Weighted clusters for a compass–Heisenberg-type model on a four-coordinated cubic net, K = (1, 1), J = −0.3

Spins 1/2 with Pauli matrices σ = (X, Y, Z) sit on an infinite four-coordinated cubic net. Its 3D cell has twelve sites (A1 to A12), and A5(−1,0,0) is A5 shifted by (−1,0,0) cells. Each cell's 24 bonds form two symmetry classes:
class 1, K₁ = 1: x-bonds A1–A2, A1–A5, A2–A5(−1,0,0), A3–A4(0,−1,−1), A3–A9, A4–A9(−1,0,0), A6–A7(0,1,0), A6–A10, A7–A10, A8–A11(1,0,1), A8–A12, A11–A12(−1,0,0) (making chains)
class 2, K₂ = 1: y-bonds A1–A3, A1–A11, A2–A4, A2–A6, A3–A11, A4–A6, A5–A7, A5–A8, A7–A8, A9–A10(0,0,−1), A9–A12(0,1,0), A10–A12(0,1,1) (making triangles)
H = Σ K σᵞᵢσᵞⱼ + J Σ σᵢ·σⱼ counts each bond once, with J = −0.3. Here γ is the bond's own axis. Bound the ground-state energy per site, e.

Bounds are rounded outwards (lower ones down, upper ones up). Unless stated otherwise, gaps and percentages come from the printed numbers.

Let k₁, k₂ be the means of ⟨σᵞσᵞ⟩ over each class and c₁, c₂ those of ⟨σ·σ⟩ over each class. Then e = k₁ + k₂ − 0.3 c₁ − 0.3 c₂. One bond is diagonal in Bell states, with levels −0.1, −1.3, 0.7, 0.7. Term by term, e ≥ −2 × 1.3 = −2.6000.

Any state bounds e from above. These repeat a unit along the given cell vectors, perhaps with commuting or disjoint gates on top, so that interval arithmetic can evaluate them on the infinite lattice.
optimized unit | repeated by | e ≤
24 unentangled spins | (1,1,0) (1,0,1) (0,1,1) | −1 + 10⁻⁶
24 spins with 48 commuting gates exp(−iθSᶻSᶻ), one a bond, in local axes | (1,1,0) (1,0,1) (0,1,1) | −1.1823
one 13-site and one 11-site cluster | (1,1,0) (1,0,1) (0,1,1) | −1.1385
one 13-site and one 11-site cluster joined by four 4-site, two 3-site and one 2-site gate | (1,1,0) (1,0,1) (0,1,1) | −1.1872

For Anderson's cluster bound, spread one cell's total couplings, 12 for k₁, 12 for k₂, −3.6 for c₁ and −3.6 for c₂, over the matching terms in a cluster, to make an operator W. Averaged over its symmetry copies, ⟨W⟩ = 12e in the ground state, so e ≥ λ/12 for its lowest eigenvalue λ. The weights can be tuned, and other terms added with weights that cancel over equivalent places, since neither changes that average. These are five of 38 clusters tried with tuned weights, each the best trade-off of bound and simplicity in its size range, except III, picked as a weaker contrast:
I, A1 with its four neighbours: A1, A3, A11, A2, A5
II, a class-1 bond with its six neighbours: A1, A2, A6, A11, A3, A4, A5, A5(−1,0,0)
III, an octagon: A1, A2, A6, A7(0,1,0), A8(0,1,0), A12(0,1,0), A9, A3
IV, A1 with its four neighbours and six further sites: A1, A3, A11, A2, A5, A6, A7, A4, A8, A2(1,0,0), A5(−1,0,0)
V, A1 with its four neighbours and eight further sites: A1, A3, A11, A2, A5, A6, A7, A4, A8, A9, A12(−1,0,0), A2(1,0,0), A5(−1,0,0)

The table has certified lower bounds on e, with the number of free weights in brackets. The gap is from a row's best bound to the best trial state's energy, relative to that energy's magnitude, 1.1872.
cluster | sites | bonds by class | equal weights | tuned weights | added pair terms | added four-site terms | gap | seconds
I | 5 | 2+3 | −1.4084 | −1.2937 (2) | −1.2835 (4) | none free | 8.1% | 0.1
II | 8 | 3+6 | −1.4493 | −1.2435 (6) | −1.2366 (18) | not run | 4.2% | 0.4
III | 8 | 4+4 | −1.5965 | none free | none free | none free | 34% | <0.1
IV | 11 | 4+9 | −1.3793 | −1.2189 (10) | −1.2093 (50) | not run | 1.9% | 9
V | 13 | 6+9 | −1.4035 | −1.2155 (12) | −1.2041 (66) | not run | 1.4% | 50
On V, tuned weights close 87% of the gap from −1.4035 and added pair terms 5.3%. The 5 sites of I beat the 8 of III by 0.313.

Number the sites of IV from 1 to 11. Each row's terms share its weight evenly.
for | terms | equal weight | mean in a ground state of that W | tuned weight
k₁ | 1–4, 1–5 | 6 | −0.702 | 10.6
k₁ | 4–11, 5–10 | 6 | −0.910 | 1.4
k₂ | 1–2, 1–3 | 8/3 | −0.101 | 5.3
k₂ | 2–3 | 4/3 | −0.738 | 0.7
k₂ | 4–6, 5–7 | 8/3 | −0.044 | 2.7
k₂ | 4–8, 5–9 | 8/3 | −0.044 | 2.6
k₂ | 6–8, 7–9 | 8/3 | −0.868 | 0.7
c₁ | 1–4, 1–5 | −1.8 | −0.079 | −2.2
c₁ | 4–11, 5–10 | −1.8 | 0.310 | −1.4
c₂ | 1–2, 1–3 | −0.8 | 0.717 | −2.5
c₂ | 2–3 | −0.4 | 1.000 | 0.5
c₂ | 4–6, 5–7 | −0.8 | 0.556 | −1
c₂ | 4–8, 5–9 | −0.8 | 0.556 | −1
c₂ | 6–8, 7–9 | −0.8 | 1.000 | 0.4
Equal weights let k₂ be −0.868 on 6–8 but −0.044 on the equivalent 4–6. Tuning gives these two terms the weights 0.35 and 1.4, and both means become −0.231 in a mixture of the tuned W's lowest states. With these rounded weights, interval Cholesky factorization proves W ≥ −14.6310, so e ≥ −1.2193. The table's −1.2189 comes from a separate certificate, with the weights tuned to seven decimals.

That optimum still tells apart operators that the lattice makes equivalent. Added terms equalize the sets (a), (b) and (c) in turn, each the best of up to four tried, using five of the 40 further free weights.
set | added terms | mean just before its turn | weight
(a) | X₂X₁₁, X₃X₁₀ | 0.770 | 0.668
(a) | X₄X₉, X₅X₈ | 0.709 | −1.396
(a) | X₆X₉, X₇X₈ | 0.787 | 0.728
(b) | Z₁Z₈, Z₁Z₉ | 0.081 | −0.296
(b) | Z₂Z₄, Z₃Z₅ | 0.111 | 0.058
(b) | Z₇Z₁₀, Z₆Z₁₁ | 0.213 | 0.238
(c) | Y₂Y₁₀, Y₃Y₁₁ | −0.175 | −0.115
(c) | Y₄Y₇, Y₅Y₆ | 0.013 | 0.115
The 14 earlier weights are now 9.85, 2.15, 4.527, 0.485, 3.023, 3.153, 0.812, −2.164, −1.436, −1.866, 0.294, −1.664, −0.84, 0.476. With this rounding, W ≥ −14.5741, so e ≥ −1.2146, a gain of 0.0047. With unrounded weights, the three steps bring 49%, 30% and 21% of the gain. The table's −1.2093 comes from a separate certificate, with all 50 free weights tuned to seven decimals.

The best lower bound is the table's entry for V with added pair terms, whose certificate isn't printed. So −1.2041 ≤ e ≤ −1.1872, which is 0.1872 to 0.2041 below the unentangled state's −1. Diagonalizing 12 sites with periods (1,0,0) (0,1,0) (0,0,1) gives an uncertified −1.0107, which the upper bound rules out for the infinite lattice.
uncertified mean | optimum of cluster V | best trial state | difference × coefficient in e
k₁ | −0.8017 | −0.8405 | −0.0388
k₂ | −0.2279 | −0.2087 | 0.0192
c₁ | −0.3023 | −0.4552 | 0.0459
c₂ | 0.8838 | 0.9153 | −0.0095
The last column adds up to 0.0168, which differs from cluster V's gap of 0.0169 owing to rounding.

Retuning cluster IV, without added terms, at other values of J gives these bounds, beside its uncertified means:
J | e ≥ | k₁ | k₂ | c₁ | c₂
−0.9 | −2.0447 | −0.25 | −0.19 | 0.86 | 0.92
−0.7 | −1.6999 | −0.33 | −0.22 | 0.76 | 0.89
−0.5 | −1.4036 | −0.54 | −0.25 | 0.38 | 0.85
−0.1 | −1.1239 | −0.89 | −0.21 | −0.64 | 0.92
0.1 | −1.3009 | −0.88 | −0.23 | −1.22 | −0.76
0.5 | −2.1729 | −0.78 | −0.25 | −1.54 | −0.77
Used as a trial state at another J, the original ground state has energy e + (c₁ + c₂)(J + 0.3), which can't be below that row's bound. Since e ≤ −1.1872, J = −0.1 gives c₁ + c₂ ≥ (−1.1239 + 1.1872)/0.2 ≥ 0.316 and J = −0.5 gives c₁ + c₂ ≤ (−1.4036 + 1.1872)/(−0.2) ≤ 1.082.